The 3sσ level of ClNa²⁷⁺ at R = 1.2 bohr

An electron in ℝ³ has H = −½Δ − 17/r_A − 11/r_B in atomic units, with A and B fixed 1.2 apart. In ξ = (r_A+r_B)/1.2 and η = (r_B−r_A)/1.2, 3sσ has axial angular momentum m = 0, 2 nodes in ξ and no node in η. We enclose the 3sσ eigenvalue E.

Bounds are rounded outwards (lower ones down, upper ones up). Gaps and percentages come from the printed numbers, unless stated otherwise.

At R = 0 the level is the 3s state of charge 28, at −392/9. At large R, 3sσ becomes A's n = 3 parabolic state with n₁ = 2, n₂ = 0, at −289/18.

With E = −(25/18)p², 2r_Ar_B(H−E) splits into
X = −∂(ξ²−1)∂ + p²(ξ²−1) − 33.6ξ on ξ > 1 and Y = −∂(1−η²)∂ + p²(1−η²) − 7.2η on |η| < 1.
Let α be X's third eigenvalue, and β Y's lowest. Both grow with p, and they cancel at the p of 3sσ. So any p and λ with α ≥ λ ≥ −β prove E ≥ −(25/18)p², and the reverse inequalities prove the reverse.

For a lower bound take p = 4.04 and λ = −0.5, and put ν = 33.6/2p = 420/101 and x = 8.08(ξ−1). Expand in Laguerre functions, f = e^(−x/2) Σ cₖLₖ(x). X is the diagonal 16.16(k+1/2) − ν(ν−1) − 33.6, plus D†D with D = x d/dx + x/2 − 319/101. D†D is a sum of squares that link neighbouring k. Dropping the squares that reach k ≥ 4 can only lower X + 0.5. It leaves a diagonal tail ≥ 26.4 and this form, exact in the proof and rounded here:
−38.15c₀² − 21.99c₁² − 5.834c₂² + 10.33c₃² + (3.158c₀ + c₁)² + (2.158c₁ + 2c₂)² + (1.158c₂ + 3c₃)².
Gaussian elimination, here and below on the exact form, gives the pivots −28.2 (c₀), −16.0 (c₁), 0.674 (c₂), 1.41 (c₃). Each negative one counts an eigenvalue under λ, and with 2 negative pivots, α ≥ −0.5.

On series Σ (2l+1)uₗPₗ(η) of Legendre polynomials, Y − 0.5 has the form Σ [(2l+1)(l²+l−7.7)uₗ² + 7.2(l+1)(uₗ−uₗ₊₁)² + 16.3216(l+1)(l+2)(uₗ−uₗ₊₂)²/(2l+3)]. Dropping the squares that reach l ≥ 6 leaves a tail ≥ 34.3 and this symmetric 6×6 band matrix:
l | diagonal | to l+1 | to l+2 | pivot
0 | 10.38 | −7.2 | −10.88 | 10.4
1 | 24.09 | −14.4 | −19.59 | 19.1
2 | 66.36 | −21.6 | −27.98 | 29.7
3 | 136.4 | −28.8 | −36.27 | 50.8
4 | 203.5 | −36 | – | 79.8
5 | 317.6 | – | – | 199
With no negative pivot, β ≥ 0.5 and E ≥ −(25/18)(4.04)² ≥ −22.67.

For an upper bound keep every square, but set the coefficients with k ≥ 4 or l ≥ 6 to zero, which can only raise α and β. At p = 4, λ = −1 and ν = 21/5, X + 1 gives
−38.04c₀² − 22.04c₁² − 6.04c₂² + 9.96c₃² + (3.2c₀ + c₁)² + (2.2c₁ + 2c₂)² + (1.2c₂ + 3c₃)² + (0.2c₃)²,
with pivots −27.8 (c₀), −15.8 (c₁), 0.623 (c₂), −1.81 (c₃), so α < −1. Y − 1 gives Σ [(2l+1)(l²+l−8.2)uₗ² + 7.2(l+1)(uₗ−uₗ₊₁)² + 16(l+1)(l+2)(uₗ−uₗ₊₂)²/(2l+3)], which is about −9.6 at (u₀, u₁, u₂, u₃, u₄, u₅) = (8, 6, 4, 2, 1, 0). So β < 1 and E < −22.22.

Keeping N Laguerre and L Legendre terms, and tuning p, gives these bounds on E. The spreads are the distances between the two bounds on α, and on β, at the true p.
N | L | α spread | β spread | lower | upper | gap/(−E) | time
0 | 0 | – | – | −33.5 | none | – | 5 ms
4 | 2 | 0.001 | 11 | −27.8 | −19.8 | 36% | 6 ms
4 | 4 | 0.001 | 2 | −24.0 | −22.2 | 8.0% | 6 ms
4 | 6 | 0.001 | 0.1 | −22.521 | −22.451 | 0.31% | 7 ms
4 | 8 | 0.001 | 0.001 | −22.4589 | −22.4575 | 0.0062% | 6 ms
5 | 10 | 6×10⁻⁶ | 4×10⁻⁶ | −22.4577935 | −22.4577871 | 2.8×10⁻⁵% | 6 ms
6 | 12 | 1×10⁻⁷ | 6×10⁻⁹ | −22.457788715 | −22.457788643 | 3.2×10⁻⁷% | 7 ms
The first row, with no squares, solves 10p + 16.8/p − 282.24/p² = 40.8. With long cuts but one whole group of squares omitted, the bound is −26.2 without p²(1−η²) (17% too low), −26.2 without D†D (17% too low) and −23.15 without 7.2(1−η) (3.1% too low).

Uncertified, the eigenfunctions of X and Y for 3sσ have ⟨ξ⟩ = 1.612, ⟨ξ²⟩ = 2.860, ⟨η⟩ = 0.874 and ⟨η²⟩ = 0.779. So ⟨1/r_A⟩ = (5/3)(1.612 + 0.874)/(2.860 − 0.779) = 1.99, ⟨1/r_B⟩ = (5/3)(1.612 − 0.874)/(2.860 − 0.779) = 0.591. Their unrounded values give ⟨−½Δ⟩ = 17.9 and, by the virial theorem, dE/dR = 3.8.

Changing the number of η nodes from 0, cuts that reach a gap of 0.01% before rounding give:
level | ξ, η nodes | p | N | L | E
3sσ | 2, 0 | 4.0 | 4 | 8 | [−22.459, −22.457]
4pσ | 2, 1 | 3.4 | 5 | 8 | [−16.130, −16.129]
5dσ | 2, 2 | 3.3 | 5 | 8 | [−15.346, −15.344]
6fσ | 2, 3 | 3.0 | 5 | 9 | [−12.778, −12.775]
7gσ | 2, 4 | 2.7 | 6 | 9 | [−10.083, −10.081]